Limits on short-range order in an alloy on the ruby lattice

The infinite ruby lattice has sites (−1,−1), (2,−1), (1,1), (3,1), (−1,2), (1,3), repeated with periods (5,0) and (0,5), with metric R² = x² + xy + y². A fraction θ of the sites hold solute atoms (n = 1), and the rest host atoms (n = 0). Each symmetry class of pairs has a mean P = ⟨nᵢnⱼ⟩ and a Warren–Cowley parameter α = (P − θ²)/(θ − θ²).

class | R² | example | pairs per site
1 | 3 | (2,−1) to (1,1) | 1
2 | 4 | (1,1) to (3,1) | 1
3 | 7 | (4,−1) to (1,1) | 1
5 | 12 | (−1,−1) to (1,1) | 1/2

Bound α₅ from both sides, over all arrangements with (θ, α₁, α₂, α₃) = (1/4, 0.3, 0.7, 0.1), (1/2, −1, −0.25, 0.25), (1/2, −0.8, 0.1, 0.05), (1/3, −0.5, −0.5, 0.75) or (1/2, −0.35, 0, −0.6).

An inequality that holds in every state of a small cluster can be averaged over all the cluster's symmetry images. That makes it a linear constraint on the moments (θ, P₁, P₂, P₃, P₅) in any configuration, periodic or not. Below, a, b, c, … are the values on a cluster's sites, in order, and brackets give the classes of their pairs. Coexisting domains of periodic structures attain any weighted mean of their moments.

For (1/4, 0.3, 0.7, 0.1), P = (1 + 3α)/16.
Trivially P₁ ≥ 0, so α₁ ≥ −1/3. Let I be the pure host, with moments (0, 0, 0, 0, 0). Let II be solute atoms only at (2,−11), (−1,−8), (1,−7), (−1,−3), (1,−2), (1,1), (3,1), (−1,4), (2,4), (−1,7), (1,8), (3,11), with periods (5,0), (−10,25) (30-site cell), with moments (2/5, 0, 1/15, 3/10, 1/15). The mixture (3/8) I + (5/8) II attains it.
On the pair a (2,−1), b (1,1) [in class 1], L₁ = ⟨a(1−b)⟩ = θ − P₁ ≥ 0.
P₁ = θ − L₁ ≤ 1/4, so α₁ ≤ 1. Let III be the pure solute, with moments (1, 1, 1, 1, 1). The mixture (3/4) I + (1/4) III attains it.

Now fix α₁ = 0.3, so that P₁ = 19/160.
Trivially P₂ ≥ 0, so α₂ ≥ −1/3. Let IV be solute atoms only at (−1,−1), (1,3), (3,6), with periods (5,0), (−5,10) (12-site cell), with moments (1/4, 0, 0, 0, 0). Let V be solute atoms only where x − y ≡ 0 mod 3 (18-site cell), with moments (1/3, 1/3, 0, 0, 1/3). The mixture (19/160) I + (21/40) IV + (57/160) V attains it.
On (1,1), (3,1) [in class 2], L₂ = ⟨b(1−a)⟩ = θ − P₂ ≥ 0.
P₂ = θ − L₂ ≤ 1/4, so α₂ ≤ 1. Let VI be solute atoms only where x ≡ 1, 3 mod 5 (6-site cell), with moments (1/2, 0, 1/2, 0, 0). The mixture (99/160) I + (21/80) VI + (19/160) III attains it.

Now fix α₂ = 0.7, so that P₁ = 19/160 and P₂ = 31/160.
On the right triangle a (2,−1), b (1,1), c (3,1) [ab in class 1; bc in 2; ac in 3], the integer N = a−b+c has ⟨N⟩ = θ and ⟨N²⟩ = 3θ − 2P₁ − 2P₂ + 2P₃, so N(N−1) ≥ 0 gives L₃ = θ − P₁ − P₂ + P₃ ≥ 0.
P₃ = P₁ + P₂ + L₃ − θ ≥ 1/16, so α₃ ≥ 0. Let VII be solute atoms only at (−1,−3), (4,−3), (−3,−1), (−1,−1), (1,1), (3,1), (1,3), (6,3), (−3,4), (4,4), (3,6), (6,6), with periods (10,0), (0,10) (24-site cell), with moments (1/2, 1/4, 1/4, 0, 1/2). The mixture (9/16) I + (3/20) VI + (9/40) VII + (1/16) III attains it.
On the sites of L₃, (a+b−c)(a+b−c−1) ≥ 0 gives L₄ = θ + P₁ − P₂ − P₃ ≥ 0.
P₃ = θ + P₁ − P₂ − L₄ ≤ 7/40, so α₃ ≤ 3/5. Let VIII be host atoms only where x + y ≡ 2, 3 mod 5 (6-site cell), with moments (2/3, 1/3, 1/3, 2/3, 2/3). The mixture (99/160) I + (3/20) VI + (27/160) VIII + (1/16) III attains it.

Now fix α₃ = 0.1, so that P₁ = 19/160, P₂ = 31/160 and P₃ = 13/160.
Trivially P₅ ≥ 0, so α₅ ≥ −1/3. Let IX be solute atoms only at (2,−1), (4,−1), (1,1), (3,1), (−1,4), (2,4), (3,6), (6,6), with periods (10,0), (0,10) (24-site cell), with moments (1/3, 1/12, 1/12, 1/3, 0). Let X be solute atoms only where x + y ≡ 3, 4 mod 5 (6-site cell), with moments (1/2, 1/3, 1/6, 0, 0). Let XI be solute atoms only where y ≡ 1, 2, 3, 4 mod 10 (12-site cell), with moments (1/2, 1/3, 1/2, 1/3, 0). The mixture (39/80) I + (3/80) IX + (41/320) VI + (9/64) X + (33/160) XI attains it.
On (−1,−1), (1,1) [in class 5], L₅ = ⟨a(1−b)⟩ = θ − P₅ ≥ 0.
P₅ = θ − L₅ ≤ 1/4, so α₅ ≤ 1. Let XII be solute atoms only at (−1,−3), (−3,−1), (−1,−1), (1,1), (3,1), (1,3), with periods (10,0), (0,10) (24-site cell), with moments (1/4, 0, 1/4, 0, 1/4). Let XIII be solute atoms only where x + y ≡ 2, 3 mod 5 (6-site cell), with moments (1/3, 0, 0, 1/3, 1/3). The mixture (33/80) I + (3/10) XII + (9/320) XIII + (3/16) VII + (23/320) III attains it. These bounds on α₅ span 100% of a lone pair's range, −1/3 to 1.

For (1/2, −1, −0.25, 0.25), P = (1 + α)/4, so P₁ = 0, P₂ = 3/16 and P₃ = 5/16.
Trivially P₅ ≥ 0, so α₅ ≥ −1. Let XIV be solute atoms only where y ≡ 1, 4, 7, 8 mod 10 (12-site cell), with moments (1/2, 0, 1/6, 1/3, 0). The mixture (15/16) XIV + (1/16) VI attains it.
On a (1,−2), b (2,−1), c (−2,1), d (1,1) [ab, bd in 1; ac, ad, cd in a further class 4, with R² = 9; bc in 5], N = 2a+3b−c+2d has ⟨N⟩ = 6θ and ⟨N²⟩ = 18θ + 24P₁ − 6P₅, so (N−2)(N−3) ≥ 0 gives L₆ = 1 − 2θ + 4P₁ − P₅ ≥ 0.
P₅ = 1 − 2θ + 4P₁ − L₆ ≤ 0, so α₅ ≤ −1. The mixture (15/16) XIV + (1/16) VI attains it. That forces α₅ = −1.

For (1/2, −0.8, 0.1, 0.05), P = (1 + α)/4, so P₁ = 1/20, P₂ = 11/40 and P₃ = 21/80.
Trivially P₅ ≥ 0, so α₅ ≥ −1. The mixture (21/32) XIV + (31/160) VI + (3/160) X + (21/160) XI attains it.
On a (2,−1), b (−2,1), c (−1,2), d (1,1) [bc, cd, da in 1; ab in 5], one of a = b, b ≠ c, c ≠ d, d ≠ a must fail. Their failure rates obey (2θ − 2P₅) + 3(1 − 2θ + 2P₁) ≥ 1, or L₇ = 1 − 2θ + 3P₁ − P₅ ≥ 0.
P₅ = 1 − 2θ + 3P₁ − L₇ ≤ 3/20, so α₅ ≤ −2/5. Let XV be solute atoms only where 4x + y ≡ 0, 3, 7 mod 10 (12-site cell), with moments (1/2, 1/6, 1/6, 1/6, 1/2). The mixture (21/160) XIII + (3/8) XIV + (13/40) VI + (3/80) XV + (21/160) VIII attains it. These bounds on α₅ span 30% of a lone pair's range, −1 to 1. They rule out α₅ = 0.

For (1/3, −0.5, −0.5, 0.75), P = (1 + 2α)/9, so P₁ = 0, P₂ = 0 and P₃ = 5/18.
On a (2,−1), b (−2,1), c (1,1), d (3,1), e (−1,2), f (1,3), add these lines, whose means follow the arrows:
  a + e − (b + c) → 0
  ac + be + ce → 3P₁
  2df → 2P₂
  −2(ad + ef) → −4P₃
  ab → P₅
  bc − ae → 0, in class 4
Over 2⁶ states the least sum is −1, so L₈ = 1 + 3P₁ + 2P₂ − 4P₃ + P₅ ≥ 0.
P₅ = 4P₃ + L₈ − 1 − 3P₁ − 2P₂ ≥ 1/9, so α₅ ≥ 0. Let XVI be solute atoms only where 2x − y ≡ 1, 4 mod 10 (12-site cell), with moments (1/3, 0, 0, 1/4, 0). The mixture (2/3) XVI + (1/3) XIII attains it.
P₅ = θ − L₅ ≤ 1/3, so α₅ ≤ 1. Let XVII be solute atoms only at (−1,−1), (1,1), (2,4), (3,6), with periods (5,0), (−5,10) (12-site cell), with moments (1/3, 0, 0, 1/6, 1/3). The mixture (1/3) XVII + (2/3) XIII attains it. These bounds on α₅ span 67% of a lone pair's range, −1/2 to 1.

For (1/2, −0.35, 0, −0.6), P = (1 + α)/4, so P₁ = 13/80, P₂ = 1/4 and P₃ = 1/10.
Trivially P₅ ≥ 0, so α₅ ≥ −1. The mixture (9/32) XIV + (37/160) VI + (15/32) X + (3/160) XI attains it.
On a (2,−1), b (4,−1), c (−2,1), d (1,1), e (3,1), f (−1,2), g (1,3), add:
  2g + c − 2(a + f) − 3(b + d + e) → −10θ
  2(ad + be) + cf + df → 6P₁
  2(ab + de) − (dg + eg) → 2P₂
  2(ae + bd) → 4P₃
  −2ac → −2P₅
  ef − bg → 0, in a further class 6, with R² = 13
  bf − cg → 0, in a further class 7, with R² = 19
Over 2⁷ states the least sum is −4, so L₉ = 2 − 5θ + 3P₁ + P₂ + 2P₃ − P₅ ≥ 0.
P₅ = 2 − 5θ + 3P₁ + P₂ + 2P₃ − L₉ ≤ 7/16, so α₅ ≤ 3/4. Let XVIII be solute atoms only at (−1,−3), (4,−3), (−3,−1), (−1,−1), (1,1), (3,1), (1,3), (6,3), (−3,4), (3,6), with periods (10,0), (0,10) (24-site cell), with moments (5/12, 1/12, 1/4, 0, 5/12). Let XIX be host atoms only at (−1,−3), (4,−3), (−3,−1), (−1,−1), (1,1), (3,1), (1,3), (6,3), (4,4), (6,6), with periods (10,0), (0,10) (24-site cell), with moments (7/12, 1/4, 5/12, 1/6, 7/12). The mixture (3/40) XVIII + (1/8) VI + (21/40) XV + (1/5) VII + (3/40) XIX attains it. These bounds on α₅ span 88% of a lone pair's range, −1 to 1.

The searches whose results were kept took 0.2 s, with candidate clusters and inequalities already listed.